24 free fermions in a floor plan of eleven rectangles

· A B C ·
D E F G ·
H I · J K

The lettered columns are 2, 1, 2, 1 and 2 wide, and the rows, from the top, 2, 1 and 2 high. Spinless fermions fill the lowest 24 levels λₙ of the continuum −∇² in their union, which has hard walls. Bound each level and the total energy. Do these levels obey Pólya's conjecture?

Bounds are rounded outwards (lower ones down, upper ones up), and the levels' ratios to Pólya's bound are rounded down. Gaps and percentages come from the printed bounds.

With area 26, the Li–Yau bound on the sum is 2π×24²/26 ≥ 139.1. Cutting the region into rectangles, and freeing each side that isn't entirely wall, lowers every level. A rectangle's levels are π² times the sum of (half-waves/length)² along x and y:

piece | size | hard on | levels/π²
ABCEFG | 4×3 | right, top | (1/8)² + (1/6)² = 25/576; (3/8)² + (1/6)² = 97/576; (1/8)² + (1/2)² = 17/64; (3/8)² + (1/2)² = 25/64; (5/8)² + (1/6)² = 241/576; (5/8)² + (1/2)² = 41/64; (1/8)² + (5/6)² = 409/576; (7/8)² + (1/6)² = 457/576; (3/8)² + (5/6)² = 481/576; (7/8)² + (1/2)² = 65/64; (5/8)² + (5/6)² = 625/576; (9/8)² + (1/6)² = 745/576; too high: (1/8)² + (7/6)² = 793/576
D | 2×1 | left, top | (1/4)² + (1/2)² = 5/16; (3/4)² + (1/2)² = 13/16; too high: (5/4)² + (1/2)² = 29/16
HI, JK | 3×2 | left, right, bottom | (1/3)² + (1/4)² = 25/144; (2/3)² + (1/4)² = 73/144; (1/3)² + (3/4)² = 97/144; (2/3)² + (3/4)² = 145/144; 1 + (1/4)² = 17/16; too high: 1 + (3/4)² = 25/16

Hard partitions raise every level:

piece | size | levels/π²
ABCEFG | 4×3 | (1/4)² + (1/3)² = 25/144; (1/2)² + (1/3)² = 13/36; (1/4)² + (2/3)² = 73/144; (3/4)² + (1/3)² = 97/144; (1/2)² + (2/3)² = 25/36; (3/4)² + (2/3)² = 145/144; (1/4)² + 1 = 17/16; 1 + (1/3)² = 10/9; (1/2)² + 1 = 5/4; 1 + (2/3)² = 13/9; (3/4)² + 1 = 25/16; (5/4)² + (1/3)² = 241/144; (1/4)² + (4/3)² = 265/144; too high: 1 + 1 = 2
D | 2×1 | (1/2)² + 1 = 5/4; too high: 1 + 1 = 2
HI, JK | 3×2 | (1/3)² + (1/2)² = 13/36; (2/3)² + (1/2)² = 25/36; (1/3)² + 1 = 10/9; 1 + (1/2)² = 5/4; (2/3)² + 1 = 13/9; too high: 1 + 1 = 2

Crouzeix–Raviart levels μₙ on triangles of diameter at most h give 1/λₙ ≤ 1/μₙ + (0.1893h)² (Liu). This proves λ₃₀ ≥ 19.3, which lets the Lehmann–Goerisch method turn 29 piecewise polynomial Ritz functions into lower bounds. Level by level, there are four lower bounds and two upper ones:

n | ≥ cut | ≥ enclosing 8×5 box | ≥ Liu | ≥ Lehmann | ≤ Ritz | ≤ partitioned
1 | 0.42 | 0.54 | 1.64 | 1.65549 | 1.65551 | 1.72
2 | 1.66 | 1.01 | 2.13 | 2.14022 | 2.14023 | 3.57
3 | 1.71 | 1.73 | 3.37 | 3.40110 | 3.40112 | 3.57
4 | 1.71 | 1.78 | 3.48 | 3.50158 | 3.50159 | 3.57
5 | 2.62 | 2.19 | 4.63 | 4.67635 | 4.67638 | 5.01
6 | 3.08 | 2.86 | 5.28 | 5.32717 | 5.32719 | 6.65
7 | 3.85 | 2.96 | 5.44 | 5.47707 | 5.47708 | 6.86
8 | 4.12 | 3.70 | 6.29 | 6.35795 | 6.35798 | 6.86
9 | 5.00 | 4.04 | 6.64 | 6.69568 | 6.69569 | 6.86
10 | 5.00 | 4.16 | 6.76 | 6.82252 | 6.82254 | 9.94
11 | 6.32 | 4.25 | 8.44 | 8.53530 | 8.53534 | 10.49
12 | 6.64 | 4.94 | 9.38 | 9.50785 | 9.50792 | 10.97
13 | 6.64 | 5.43 | 10.08 | 10.20113 | 10.20120 | 10.97
14 | 7.00 | 5.94 | 10.30 | 10.42600 | 10.42608 | 10.97
15 | 7.83 | 6.02 | 10.61 | 10.74679 | 10.74688 | 12.34
16 | 8.01 | 6.47 | 10.81 | 10.93473 | 10.93483 | 12.34
17 | 8.24 | 6.93 | 11.23 | 11.36263 | 11.36273 | 12.34
18 | 9.93 | 7.13 | 11.75 | 11.90764 | 11.90773 | 12.34
19 | 9.93 | 7.40 | 12.20 | 12.36924 | 12.36938 | 14.26
20 | 10.02 | 7.70 | 13.04 | 13.23899 | 13.23921 | 14.26
21 | 10.48 | 7.95 | 13.62 | 13.83123 | 13.83153 | 14.26
22 | 10.48 | 8.78 | 13.96 | 14.17282 | 14.17336 | 15.43
23 | 10.70 | 9.10 | 14.43 | 14.66677 | 14.66732 | 16.52
24 | 12.76 | 9.13 | 15.83 | 16.09996 | 16.10103 | 18.17

Below, bracketing sums the cut and partitioned columns, and the finer Liu row and the last row sum theirs. The other rows are separate runs. Rows with a polynomial degree use Lehmann–Goerisch and Ritz, on meshes that are plain or graded towards the re-entrant corners. Liu's totals are compared with the last upper bound.

method | size | total ≥ | total ≤ | gap/upper | time
bracketing | 4 and 4 pieces | 154 | 241 | 36% | –
Liu, h = 0.56 | 522 edges | 180.5 | – | 16% | 60 ms
Liu, h = 0.14 | 8712 edges | 211.3 | – | 1.3% | 1.5 s
degree 2 | 155 functions | no bound, as Ritz value 29 is 21.30 | 225.7 | – | 10 ms
degree 3 | 370 functions | 205.2 | 215.2 | 4.6% | 50 ms
degree 3, graded | 796 functions | 210.0 | 214.8 | 2.2% | 90 ms
degree 5, graded | 3496 functions | 214.0562 | 214.0599 | 0.0017% | 0.4 s

Pólya's λₙ ≥ 4πn/26 holds for all 24: in order, the levels are at least 3.42, 2.21, 2.34, 1.81, 1.93, 1.83, 1.61, 1.64, 1.53, 1.41, 1.60, 1.63, 1.62, 1.54, 1.48, 1.41, 1.38, 1.36, 1.34, 1.36, 1.36, 1.33, 1.31, 1.38 times as high. Summed, it would give 144.9, or 68% of the last upper bound.